Onsager's lower bound for No³⁸⁺

The nobelium ion No³⁸⁺ has 64 electrons and a fixed nucleus, with H = Σᵢ(−½∇ᵢ² − 102/rᵢ) + W (continuum, nonrelativistic, atomic units), where W sums 1/rᵢⱼ over 2016 pairs. Bound its lowest energy E by replacing W with a one-electron potential.

Bounds are rounded outwards (lower ones down, upper ones up). Gaps and percentages come from the printed numbers.

The Hartree–Fock determinant [Kr] 4d¹⁰ 4f¹⁴ 5s² 5p² ³P gives E ≤ −32084. Its repulsion, 8821, is a spherical Hartree energy of 9282 less X = 461 for exchange and self-interaction. Dropping W leaves hydrogenic shells with 2, 8, 18, 32 and 4 electrons, so E ≥ −102²(2/2 + 8/8 + 18/18 + 32/32 + 4/50) ≥ −42449.

Smear each electron into a unit cloud ∝ exp(−|x − xᵢ|²/s²). By Newton's theorem two clouds repel by at most 1/rᵢⱼ, and the 64 clouds minus any screening charge σ have positive Coulomb energy, a square that we drop. If σ is a sum of Gaussians with charges q and radii a,

W ≥ Σᵢu(rᵢ) − D,  u(r) = Σq erf(r/√(a² + s²))/r − 1/(√(2π)s),  D = ΣΣqq′/√(π(a² + a′²)).

The electrons are now independent, so E is at least the sum of the 64 lowest levels of −½∇² − 102/r + u, less D. One Gaussian, with q = 55.3, a = 0.15 and s = 0.042, makes u = 55.3 erf(r/√0.024264)/r − 1/(0.042√(2π)) and D = 55.3²/(0.15√(2π)) ≤ 8133.35. Sturm counts bound the levels from below, per electron: 1s² −4812.50, 2s² −930.27, 2p⁶ −924.53, 3s² −274.32, 3p⁶ −265.53, 3d¹⁰ −246.15, 4s² −120.89, 4p⁶ −115.61, 4d¹⁰ −104.26, 4f¹⁴ −84.82, 5s² −72.88, 5p² −70.40, so E ≥ −25088.12 − 8133.35 ≥ −33222.

Mean radii run from 0.015 to 0.58, so let each electron take, at each r, the allowed s that makes u largest. Each row refits the parameters (the first four rows start from the later ones), and its gap is measured from −32084.

Gaussians in σ | total charge | allowed widths | E ≥ | gap | gap/X | seconds
1 | 55.3 | 0.042 | −33222 | 1138 | 2.47 | 0.5
5 | 64.16 | 0.035 | −32888 | 804 | 1.74 | 0.5
5 | 64 | 0.021, 0.061 | −32649 | 565 | 1.23 | 0.8
5 | 64.03 | 0.016, 0.036, 0.081 | −32588 | 504 | 1.09 | 0.9
1 | 54 | all | −33023 | 939 | 2.04 | 0.3
2 | 61.5 | all | −32567 | 483 | 1.05 | 0.5
3 | 63 | all | −32532 | 448 | 0.972 | 1
4 | 63.3 | all | −32529 | 445 | 0.965 | 2
5 | 64 | all | −32528 | 444 | 0.963 | 2

Of the first row's gap, more Gaussians alone remove 29%, free widths alone 17%, and both 61%.

With the single width 0.035, (q, a) = (0.86, 0.035), (4.7, 0.045), (14.6, 0.09), (34.6, 0.23), (9.4, 0.41) gives D ≤ 8835.67 and, per electron, the lower bounds 1s² −4741.92, 2s² −891.61, 2p⁶ −878.01, 3s² −268.67, 3p⁶ −258.33, 3d¹⁰ −235.17, 4s² −108.88, 4p⁶ −103.53, 4d¹⁰ −92.50, 4f¹⁴ −76.62, 5s² −61.45, 5p² −58.98, so E ≥ −24051.62 − 8835.67 ≥ −32888.

The last row's (q, a) = (1.6, 0.014), (5.2, 0.038), (13.9, 0.092), (34.5, 0.23), (8.8, 0.45) gives D ≤ 9099.77 (the unrounded sum of self-energies near 72.9, 284, 838, 2065, 68.7 and cross terms near 232, 270, 270, 35.3, 819, 868, 114, 2184, 301, 678). At a few radii, with one term for each Gaussian and the smeared electron's self-energy last, adding the terms as rounded:

r | best s | u(r) | screened charge 102 − ru
0.01 | 0.010 | 94 + 146 + 169 + 169 + 22 − 40 = 560 | 96.4
0.02 | 0.013 | 69 + 135 + 166 + 169 + 22 − 31 = 530 | 91.4
0.05 | 0.022 | 31.8 + 92.8 + 151.6 + 165.9 + 21.9 − 18.1 = 445.9 | 79.7
0.1 | 0.035 | 16.0 + 51.7 + 118.0 + 157.6 + 21.6 − 11.4 = 353.5 | 66.7
0.2 | 0.059 | 8.0 + 26.0 + 68.8 + 132.2 + 20.5 − 6.8 = 248.7 | 52.3
0.5 | 0.16 | 3.20 + 10.40 + 27.80 + 68.20 + 15.16 − 2.49 = 122.27 | 40.9
1 | 0.39 | 1.60 + 5.20 + 13.89 + 34.44 + 8.65 − 1.02 = 62.76 | 39.2

Its lowest levels, beside those of the bare nucleus:

subshell | electrons | −102²/2n² | level ≥ | running sum
1s | 2 | −5202 | −4656.85 | −9313.70
2s | 2 | −1301 | −870.93 | −11055.56
2p | 6 | −1301 | −849.20 | −16150.76
3s | 2 | −578 | −264.07 | −16678.90
3p | 6 | −578 | −252.81 | −18195.76
3d | 10 | −578 | −231.31 | −20508.86
4s | 2 | −325 | −104.05 | −20716.96
4p | 6 | −325 | −98.54 | −21308.20
4d | 10 | −325 | −88.08 | −22189.00
4f | 14 | −325 | −73.47 | −23217.58
5s | 2 | −208 | −53.76 | −23325.10
5p | 2 | −208 | −51.18 | −23427.46

So E ≥ −23427.46 − 9099.77 ≥ −32528, and the gap of 444 is 1.4% of the upper bound's size and 5.0% of the repulsion. Deleting each Gaussian in turn, without refitting, costs 70, 339, 1061, 2316 and 72.

Evaluating each step in the determinant splits the gap (uncertified):

source | first row | last row
smearing | 508 | 194
square: clouds about their spherical mean | 311 | 246
square: that mean minus σ | 271 | 1
the rest: orbital relaxation, mesh and rounding | 48 | 3

The hole energy, u minus the potential of σ, stands in for exchange. Per electron:

orbital | ⟨r⟩ | s there | exchange | hole energy | ratio
1s | 0.015 | 0.012 | −36.0 | −54.9 | 1.5
2s | 0.062 | 0.025 | −15.2 | −26.3 | 1.7
2p | 0.052 | 0.022 | −15.1 | −29.2 | 1.9
3s | 0.15 | 0.047 | −7.94 | −14.4 | 1.8
3p | 0.14 | 0.044 | −7.81 | −15.1 | 1.9
3d | 0.12 | 0.040 | −7.68 | −16.0 | 2.1
4s | 0.31 | 0.086 | −4.33 | −7.85 | 1.8
4p | 0.31 | 0.086 | −4.15 | −8.01 | 1.9
4d | 0.30 | 0.084 | −3.89 | −8.13 | 2.1
4f | 0.28 | 0.078 | −3.57 | −8.23 | 2.3
5s | 0.58 | 0.19 | −1.49 | −3.85 | 2.6
5p | 0.58 | 0.19 | −1.53 | −3.84 | 2.5

Summed over the determinant's electrons, hole energies overshoot exchange by 38, 107, 140, 138 and 9.3 in shells n = 1, 2, 3, 4 and 5. The gap is 8.9 times the 5p orbital's binding energy, 49.8, far too coarse for ionization energies.